A particle in a polyiamond of 31 triangles

·· ·· ·· ·· ·· ·· ▲A ▼B ·· ··
·· ·· ▼C ▲D ▼E ▲F ▼G ▲H ▼I ··
·· ▼J ▲K ▼L ▲M ▼N ▲O ▼P ▲Q ··
▼R ▲S ▼T ▲U ▼V ▲W ▼X ▲Y ▼Z ▲a
·· ·· ·· ▼b ▲c ▼d ·· ▼e ·· ··

These equilateral triangles of side 1 are joined along their common edges. Bound the lowest eigenvalue λ₁ of the continuum −∇² with hard walls. Which corners limit the accuracy?

Bounds are rounded outwards (lower ones down, upper ones up), and the tabulated levels μ are rounded down. Gaps come from the printed bounds.

The area is 31√3/4, so Faber–Krahn gives λ₁ ≥ 1.353. Along the three lattice directions, chord lengths ℓ are at most (5, 5, 4) in V; (5, 4, 4) in F, G, M, N, W and X; (4, 4, 4) in H, O and P. Each chord costs at least π²/ℓ², |∇ψ|² is 2/3 of the three squared derivatives' sum, and no triangle, listed or not, has a smaller Σ1/ℓ² than the first, so λ₁ ≥ (2π²/3)(1/25 + 1/25 + 1/16) ≥ 0.9376.

Crouzeix–Raviart functions are linear on each triangle and match only at edge midpoints. Their lowest level μ obeys μu = 16u − 4s, where s sums u over the other edges of an edge's two triangles. By Collatz–Wielandt, the largest s/u for any positive u on the 36 inner edges bounds μ from below:

edge | u | s | s/u ≤
AB | 9 | 32 | 3.556
AG | 32 | 9 + 58 + 47 = 114 | 3.563
CD | 27 | 37 + 58 = 95 | 3.519
DE | 37 | 27 + 58 + 49 = 134 | 3.622
DL | 58 | 27 + 37 + 61 + 85 = 210 | 3.621
EF | 49 | 37 + 58 + 81 = 176 | 3.592
FG | 58 | 32 + 49 + 81 + 47 = 209 | 3.604
FN | 81 | 49 + 58 + 96 + 92 = 295 | 3.642
GH | 47 | 32 + 58 + 28 + 53 = 171 | 3.639
HI | 28 | 47 + 53 = 100 | 3.572
HP | 53 | 47 + 28 + 75 + 43 = 193 | 3.642
JK | 30 | 61 + 48 = 109 | 3.634
KL | 61 | 58 + 30 + 48 + 85 = 221 | 3.623
KT | 48 | 30 + 61 + 30 + 52 = 173 | 3.605
LM | 85 | 58 + 61 + 96 + 91 = 306 | 3.600
MN | 96 | 81 + 85 + 91 + 92 = 349 | 3.636
MV | 91 | 85 + 96 + 72 + 78 = 331 | 3.638
NO | 92 | 81 + 96 + 75 + 83 = 335 | 3.642
OP | 75 | 53 + 92 + 83 + 43 = 271 | 3.614
OX | 83 | 92 + 75 + 74 + 61 = 302 | 3.639
PQ | 43 | 53 + 75 + 27 = 155 | 3.605
QZ | 27 | 43 + 37 + 18 = 98 | 3.630
RS | 9 | 30 | 3.334
ST | 30 | 48 + 9 + 52 = 109 | 3.634
TU | 52 | 48 + 30 + 72 + 39 = 189 | 3.635
UV | 72 | 91 + 52 + 39 + 78 = 260 | 3.612
Ub | 39 | 52 + 72 + 16 = 140 | 3.590
VW | 78 | 91 + 72 + 74 + 47 = 284 | 3.642
WX | 74 | 83 + 78 + 47 + 61 = 269 | 3.636
Wd | 47 | 78 + 74 + 18 = 170 | 3.618
XY | 61 | 83 + 74 + 37 + 27 = 221 | 3.623
YZ | 37 | 27 + 61 + 27 + 18 = 133 | 3.595
Ye | 27 | 61 + 37 = 98 | 3.630
Za | 18 | 27 + 37 = 64 | 3.556
bc | 16 | 39 + 18 = 57 | 3.563
cd | 18 | 47 + 16 = 63 | 3.500

So μ ≥ 16 − 4×295/81 = 116/81, from FN. Liu's bound 1/λ₁ ≤ 1/μ + (0.1893h)² allows for what such functions miss on triangles of side h. With h = 1 it gives λ₁ ≥ 1.362. From above, take a continuous piecewise linear ψ with these values on the lattice with h = 1/2, where dots lie on the wall:

                             ·   ·   ·
                           ·   1   ·
         ·   ·   ·   ·   ·   3   ·   ·   ·
           ·   3   7   9  10   7   3   ·
     ·   ·   ·  10  15  16  14   9   ·
       ·   3  10  17  20  19  15   7   ·
 ·   ·   ·   7  14  19  20  16  11   5   ·
   ·   1   3   9  14  16  13   9   6   2   ·
     ·   ·   ·   7  10   8   ·   3   ·   ·   ·
               ·   4   4   ·   ·   ·
                 ·   ·   ·       ·

With Σψ² = 5093 and Σψψ′ = 13460 over neighbouring pairs, λ₁ ≤ 32(15279 − 13460)/(15279 + 13460) ≤ 2.026. On finer meshes, the same two methods give:

h | edges | μ | lower | upper | gap/upper | time
1/2 | 165 | 1.7058 | 1.680 | 2.015 | 17% | 9 ms
1/4 | 702 | 1.7847 | 1.777 | 1.900 | 6.5% | 20 ms
1/8 | 2892 | 1.8159 | 1.814 | 1.861 | 2.5% | 50 ms
1/16 | 11736 | 1.828 | 1.827 | 1.847 | 1.1% | 0.5 s (also bounding λ₂ to λ₅)

The finest mesh also proves λ₂ ≥ ρ = 3.95. For a normalized trial state u of energy Λ < ρ and a field σ with div σ = −Λu, let η² = ∫|σ − ∇u|². Lehmann–Goerisch gives 1/λ₁ ≤ 1/Λ + ρη²/(Λ²(ρ − Λ)).

degree | triangles | η² | lower | upper Λ | gap/upper | time
2 | 124 | 0.035 | 1.798 | 1.862 | 3.4% | 10 ms
4 | 124 | 0.0087 | 1.826 | 1.843 | 0.92% | 20 ms
2 | 284, graded | 0.0047 | 1.8325 | 1.84132 | 0.48% | 20 ms
4 | 444, graded | 4.1×10⁻⁵ | 1.837158 | 1.837235 | 0.0042% | 60 ms

At a corner of angle θ, ψ grows as r to the power 180°/θ. With degree 4 and no grading, the small triangles that touch singular corners hold these shares of η²:

corner shared by | angle | exponent | share
WXYde | 300° | 3/5 | 41.9%
CDJKL | 300° | 3/5 | 26.9%
JKRST | 300° | 3/5 | 9.3%
ABGHI | 300° | 3/5 | 9.2%
AEFG | 240° | 3/4 | 4.3%
HIPQ | 240° | 3/4 | 3.5%
STUb | 240° | 3/4 | 3.3%
YZae | 240° | 3/4 | 1.2%
the other four together | – | – | 0.1%

The rest of the mesh holds 0.3%.